A two-dimensional exciton in a cavity of radius 1.5: a lower bound from the local energy, built term by term

Particles 1 and 2 move in the xy plane with masses 1 and 1 and charges −1 and 1, around a fixed centre. The distances of 1 and 2 from the centre are a and b, and from each other u. Throughout, ∇² stands for Σ∇ᵢ²/mᵢ and ∇f·∇g for Σ∇ᵢf·∇ᵢg/mᵢ, summed over the moving particles. A hard wall confines them to a ≤ 1.5 and b ≤ 1.5. E is the ground-state energy. In units with ħ = 1, in which the Coulomb energy of unit charges at unit distance is 1,
  H = −∇²/2 + V, with V = −1/u.
A large variational calculation gives E ≈ 0.4194 (computed). The task is to prove a lower bound without a basis set.

The configurations are |a − b| ≤ u ≤ a + b, with a ≤ 1.5 and b ≤ 1.5. The cosines of the triangle's angles at 1, 2 and the centre are c₁ = (a² + u² − b²)/(2au), c₂ = (b² + u² − a²)/(2bu) and c = (a² + b² − u²)/(2ab). The lowest state is unique and has no nodes, so it is a function of a, b and u. With Δ = ∇²,
  |∇a|² = 1, |∇b|² = 1, |∇u|² = 2, ∇a·∇b = 0, ∇a·∇u = c₁, ∇b·∇u = c₂, Δa = 1/a, Δb = 1/b, Δu = 2/u.

The local energy of φ = exp(−S) is
  W = Hφ/φ = V + ΔS/2 − |∇S|²/2.
For any state ψ of this form, integration by parts gives ⟨ψ|H − W|ψ⟩ = ∫|∇ψ − ψ∇φ/φ|²/2 ≥ 0, so E ≥ inf W (Barta's inequality). Here S must be finite inside the region. It may have cusps, but no kink across a surface, which would add a delta function to W. W is concave in the coefficients of S, so optimizing them is a convex problem with one constraint for each configuration, and only a few constraints are active. Adding a multiple of f to S changes W at the rate Δf/2 − ∇S·∇f. It can raise the best bound by at most its coefficient times the sum of these rates, weighted by the active constraints' Lagrange multipliers. Limits are for ε → 0⁺. Where W diverges, the constraint is that its leading coefficient is not negative, and the rates are those of that coefficient. The rates use the printed coefficients. Multipliers and optimized values are only computed. The multipliers add up to 1, apart from those where W diverges, and negligible ones are left out. “Proved” means that W ≥ the bound, with its denominators cleared, was verified rigorously for all configurations by Bernstein subdivision. Proved bounds are rounded down, and the gaps and their percentages come from the bounds and E as printed.

Start with S = αu + β ln(2.25 − a²) + γ ln(2.25 − b²), for which
  W = (α − 1)/u − α² − 2β/(2.25 − a²) + 2αβac₁/(2.25 − a²) − 2(β² + β)a²/(2.25 − a²)² − 2γ/(2.25 − b²) + 2αγbc₂/(2.25 − b²) − 2(γ² + γ)b²/(2.25 − b²)².
With γ = −0.6, β = −0.6 and α = 1, E ≥ −0.47 is proved, which leaves a gap of 0.89 to the computed E.
At the optimum, the active constraints are:
  (1) a = 0.87, b = 0.87, u = 1.74 (in line on opposite sides of the centre): multiplier 1
  (2) a = ε, b = ε, u = ε (both at the centre, 60° apart as seen from the centre): εW → α − 1, multiplier 2.9
Constraint (1) lies on a = b, u = 2b, where
  W = (α − 1)/(2b) − 8(β + γ)/(9 − 4b²) − 32(β + γ)b²/(9 − 4b²)² − (α − 8βb/(9 − 4b²))²/2 − (α − 8γb/(9 − 4b²))²/2.

Each new term comes from a scan of simple ones, with constants sized from the variational wave function. Every candidate in turn is added, with all the coefficients roughly optimized, and one is picked by how much of the gap it closes, with a penalty for a long Δf. The other candidates shown are sampled afterwards, favouring those that gain, but leaving out any that beat it or nearly tie. Pairs of the candidates shown are tried too, though some may be skipped. A pair is kept only if it looks clearly better than those tried that include the term picked and have no tiny coefficient. The search also tries dropping a term that it added earlier, or changing any constant in it. These tries are reported only when they are adopted.

Round 1. About 220 candidates are tried for a term δf, including these:
  f = u²/(5 + a + b + u), Δf = 8/(5 + a + b + u) − u²/(a(5 + a + b + u)²) − u²/(b(5 + a + b + u)²) − 2u(5 + 2c₁ + 2c₂)/(5 + a + b + u)² + 4u²(2 + c₁ + c₂)/(5 + a + b + u)³. It makes εW → −δ/98 at a = 1 + ε, b = ε, u = 1, so δ ≤ 0.
  f = (u − a)/(1 + a + u), Δf = (2a − u + 6a² − au − 3u² + 2a³ − 2a²u + 2ab² − 2b²u)/(au(1 + a + u)³). It makes εW → −3δ/8 at a = ε, b = 1 + ε, u = 1, so δ ≤ 0.
  f = 1/(0.5 + a + b + u), Δf = −1/(a(0.5 + a + b + u)²) − 1/(b(0.5 + a + b + u)²) − 2/(u(0.5 + a + b + u)²) + 4(2 + c₁ + c₂)/(0.5 + a + b + u)³. It makes εW → −2δ/25 at a = 1 + ε, b = ε, u = 1, so δ ≤ 0.
  f = ln(2 + u), Δf = 2/(u(2 + u)) − 2/(2 + u)².
  f = bu, Δf = 2b/u + u/b + 2c₂. It makes εW → δ/2 at a = 1 + ε, b = ε, u = 1, so δ ≥ 0.
  f = (b − u)²/(2 + a)², Δf = 2(b − u)/(b(2 + a)²) − 4(b − u)/(u(2 + a)²) + 2(3 − 2c₂)/(2 + a)² − 2(b − u)²/(a(2 + a)³) + 8c₁(b − u)/(2 + a)³ + 6(b − u)²/(2 + a)⁴. It makes εW → −δ/9 at a = 1 + ε, b = ε, u = 1, so δ ≤ 0.
With all the coefficients optimized again:
  f | rates at (1), (2) | weighted sum | best δ | bound
  u²/(5 + a + b + u) | −0.86, 0 | −0.86 | −0.80 | 0.18
  (u − a)/(1 + a + u) | −0.19, 0.5 | 1.3 | no gain (meaning under about 1% of what is left to gain)
  1/(0.5 + a + b + u) | 0.45, −8 | −23 | no gain
  ln(2 + u) | −0.83, 0.5 | 0.62 | 1.2 | 0.19
  bu | −3.4, 0 | −3.4 | no gain
  (b − u)²/(2 + a)² | −0.28, 0 | −0.28 | −0.56 | −0.33
Keep ln(2 + u), so that S = αu + β ln(2.25 − a²) + γ ln(2.25 − b²) + δ ln(2 + u).
With δ = 1.16, γ = −0.97, β = −0.976 and α = 0.425, E ≥ 0.18 is proved, which leaves a gap of 0.24.
At the optimum, the active constraints are:
  (1) a = 0.13, b = 0.13, u = 0.26 (in line on opposite sides of the centre): multiplier 0.68
  (2) a = 0.07, b = 1.21, u = 1.28 (in line on opposite sides of the centre): multiplier 0.15
  (3) a = 1.21, b = 0.07, u = 1.28 (in line on opposite sides of the centre): multiplier 0.15
  (4) a = 0.6, b = 0.6, u = 1.2 (in line on opposite sides of the centre): multiplier 0.02

Round 2. About 220 candidates are tried for a term ηf, including these:
  f = ln(2 + a² + b² + u²), Δf = 4(8 + 3a² + 3b²)/(2 + a² + b² + u²)².
  f = au/(3 + a + u)², Δf = 2a/(u(3 + a + u)²) + u/(a(3 + a + u)²) + 2c₁/(3 + a + u)² − 4a(3 + c₁)/(3 + a + u)³ − 2u(3 + 2c₁)/(3 + a + u)³ + 6au(3 + 2c₁)/(3 + a + u)⁴. It makes εW → η/32 at a = ε, b = 1 + ε, u = 1, so η ≥ 0.
  f = a²b², Δf = 4a² + 4b².
  f = (b − u)²/(3 + b + u), Δf = 2(b − u)/(b(3 + b + u)) − 4(b − u)/(u(3 + b + u)) + 2(3 − 2c₂)/(3 + b + u) − (b − u)²/(b(3 + b + u)²) − 2(b − u)²/(u(3 + b + u)²) + 4(b − u)/(3 + b + u)² + 2(3 + 2c₂)(b − u)²/(3 + b + u)³. It makes εW → −9η/32 at a = 1 + ε, b = ε, u = 1, so η ≤ 0.
  f = ln(0.5 + b²), Δf = 8/(1 + 2b²)².
  f = ln(0.5 + a² + b² + u²), Δf = 16(2 + 3a² + 3b²)/(1 + 2a² + 2b² + 2u²)².
  f = b²/(0.5 + a + u)², Δf = 4/(0.5 + a + u)² − 2b²/(a(0.5 + a + u)³) − 4b²/(u(0.5 + a + u)³) − 8bc₂/(0.5 + a + u)³ + 6b²(3 + 2c₁)/(0.5 + a + u)⁴. It makes εW → −8η/27 at a = ε, b = 1 + ε, u = 1, so η ≤ 0.
With all the coefficients optimized again:
  f | rates at (1), (2), (3), (4) | weighted sum | best η | bound
  ln(2 + a² + b² + u²) | 2.9, −3.2, −3.2, −1.3 | 0.99 | 0.17 | 0.256
  au/(3 + a + u)² | 0.12, 0.40, −0.18, −0.060 | 0.11 | 0.12 | 0.194
  a²b² | 0.058, 2.7, 2.7, 0.23 | 0.85 | 0.0056 | 0.193
  (b − u)²/(3 + b + u) | 0.19, 0.17, −5.6, −0.14 | −0.69 | no gain
  ln(0.5 + b²) | 3.2, −4.4, 3.7, −0.61 | 2.1 | 0.016 | 0.203
  ln(0.5 + a² + b² + u²) | 8.9, −4.8, −4.9, −2.6 | 4.5 | 0.0046 | 0.199
  b²/(0.5 + a + u)² | 1.6, −2.1, 0.20, 0.21 | 0.81 | no gain
Keep ln(2 + a² + b² + u²), so that S = αu + β ln(2.25 − a²) + γ ln(2.25 − b²) + δ ln(2 + u) + η ln(2 + a² + b² + u²).
With η = 0.17, δ = 2.4, γ = −0.977, β = −0.977 and α = −0.198, E ≥ 0.251 is proved, which leaves a gap of 0.17.
At the optimum, the active constraints are:
  (1) a = 0.752, b = 0.004, u = 0.756 (in line on opposite sides of the centre): multiplier 0.78
  (2) a = 0.46, b = 0.38, u = 0.08 (in line on the same side of the centre): multiplier 0.11
  (3) a = 0.66, b = 1.32, u = 0.66 (in line on the same side of the centre): multiplier 0.07
  (4) a = 0.4, b = 0.5, u = 0.1 (in line on the same side of the centre): multiplier 0.02
  (5) a = 1.32, b = 0.66, u = 0.66 (in line on the same side of the centre): multiplier 0.02

Round 3. About 210 candidates are tried for a term ζf, including these:
  f = b(u − a)/(1 + a + u). It makes εW → −3ζ/8 at a = ε, b = 1 + ε, u = 1, so ζ ≤ 0.
  f = (a² − b²)², Δf = 8a² + 8b².
  f = (b − u)/(0.2 + a), Δf = 1/(b(0.2 + a)) − 2/(u(0.2 + a)) − (b − u)/(a(0.2 + a)²) + 2c₁/(0.2 + a)² + 2(b − u)/(0.2 + a)³. It makes εW → 5ζ/12 at a = 1 + ε, b = ε, u = 1, so ζ ≥ 0.
  f = ln(2 + u²), Δf = 16/(2 + u²)².
With all the coefficients optimized again:
  f | rates at (1), (2), (3), (4), (5) | weighted sum | best ζ | bound
  b(u − a)/(1 + a + u) | 0.60, 1.7, −2.8, 3.3, −0.97 | 0.51 | no gain
  (a² − b²)² | −0.64, 1.2, −32, 1.3, −32 | −3.2 | −0.0058 | 0.264
  (b − u)/(0.2 + a) | 130, −9.4, −2.3, −17, 3.8 | 100 | no gain
  ln(2 + u²) | −0.24, 1.8, −1.9, 1.8, −1.9 | −0.12 | −0.34 | 0.286
Keep ln(2 + u²), so that S = αu + β ln(2.25 − a²) + γ ln(2.25 − b²) + δ ln(2 + u) + η ln(2 + a² + b² + u²) + ζ ln(2 + u²).
With ζ = −0.34, η = 0.17, δ = 0.72, γ = −0.969, β = −0.969 and α = 0.64, E ≥ 0.283 is proved, which leaves a gap of 0.14.
At the optimum, the active constraints are:
  (1) a = 0.228, b = 0.745, u = 0.517 (in line on the same side of the centre): multiplier 0.79
  (2) a = 1.24, b = 0.42, u = 0.82 (in line on the same side of the centre): multiplier 0.15
  (3) a = 0.42, b = 1.23, u = 0.81 (in line on the same side of the centre): multiplier 0.03
  (4) a = 1, b = 1, u = 2 (in line on opposite sides of the centre): multiplier 0.03
  (5) a = ε, b = ε, u = ε (both at the centre, 60° apart as seen from the centre): εW → α + δ/2 − 1, multiplier 1.1

Round 4. About 210 candidates are tried for a term κf, including these:
  f = (a² − b²)²/(0.2 + u), Δf = 8a²/(0.2 + u) + 8b²/(0.2 + u) − 2(a² − b²)²/(u(0.2 + u)²) − 8ac₁(a² − b²)/(0.2 + u)² + 8bc₂(a² − b²)/(0.2 + u)² + 4(a² − b²)²/(0.2 + u)³.
  f = a²b².
  f = b²/(a + u), Δf = 4/(a + u) − b²/(a(a + u)²) − 2b²/(u(a + u)²) − 4bc₂/(a + u)² + 2b²(3 + 2c₁)/(a + u)³. It makes εW → −κ/2 at a = ε, b = 1 + ε, u = 1, so κ ≤ 0.
  f = (b − u)²/(3 + b + u)³, Δf = 2(b − u)/(b(3 + b + u)³) − 4(b − u)/(u(3 + b + u)³) + 2(3 − 2c₂)/(3 + b + u)³ − 3(b − u)²/(b(3 + b + u)⁴) − 6(b − u)²/(u(3 + b + u)⁴) + 12(b − u)/(3 + b + u)⁴ + 12(3 + 2c₂)(b − u)²/(3 + b + u)⁵. It makes εW → −11κ/512 at a = 1 + ε, b = ε, u = 1, so κ ≤ 0.
  f = ln(0.5 + a² + b² + u²).
With all the coefficients optimized again:
  f | rates at (1), (2), (3), (4), (5) | weighted sum | best κ | bound
  (a² − b²)²/(0.2 + u) | −2.9, −21, −20, 3.6, 0 | −5.9 | −0.0083 | 0.319
  a²b² | 1.2, 2.0, 2.0, −5.1, 0 | 1.2 | 0.022 | 0.299
  b²/(a + u) | −4.6, 1.7, −5.7, −0.24, 0.88 | −2.6 | no gain
  (b − u)²/(3 + b + u)³ | 0.015, 0.011, 0.016, −0.0037, 0 | 0.014 | no gain
  ln(0.5 + a² + b² + u²) | 0.54, −4.4, −4.2, −3.8, 0 | −0.47 | −0.0085 | 0.289
Keep (a² − b²)²/(0.2 + u), so that S = αu + β ln(2.25 − a²) + γ ln(2.25 − b²) + δ ln(2 + u) + η ln(2 + a² + b² + u²) + ζ ln(2 + u²) + κ(a² − b²)²/(0.2 + u).
With κ = −0.008, ζ = −0.4, η = 0.22, δ = 0.81, γ = −0.985, β = −0.985 and α = 0.5994, E ≥ 0.315 is proved, which leaves a gap of 0.10.

So far, S = 0.5994u − 0.985 ln(2.25 − a²) − 0.985 ln(2.25 − b²) + 0.81 ln(2 + u) + 0.22 ln(2 + a² + b² + u²) − 0.4 ln(2 + u²) − 0.008(a² − b²)²/(0.2 + u)
gives E ≥ 0.315. The gap is 12% of the first one. Optimized, all the terms give 0.319, and leaving out one that was added earlier would give:
  without ln(2 + u): 0.21
  without ln(2 + a² + b² + u²): 0.20
  without ln(2 + u²): 0.268

The search went further. Those steps are left out, as each gained little or was not proved, but they did lead to a better bound. The best one proved is E ≥ 0.326, which leaves a gap of 0.093, and comes from
  S = 1.454u − 0.988 ln(2.25 − a²) − 0.988 ln(2.25 − b²) − 0.9 ln(2 + u) + 0.25 ln(2 + a² + b² + u²) − 0.27 ln(2 + u²) − 0.018(a² − b²)²/(0.2 + u) − 1.6u²/(5 + a + b + u).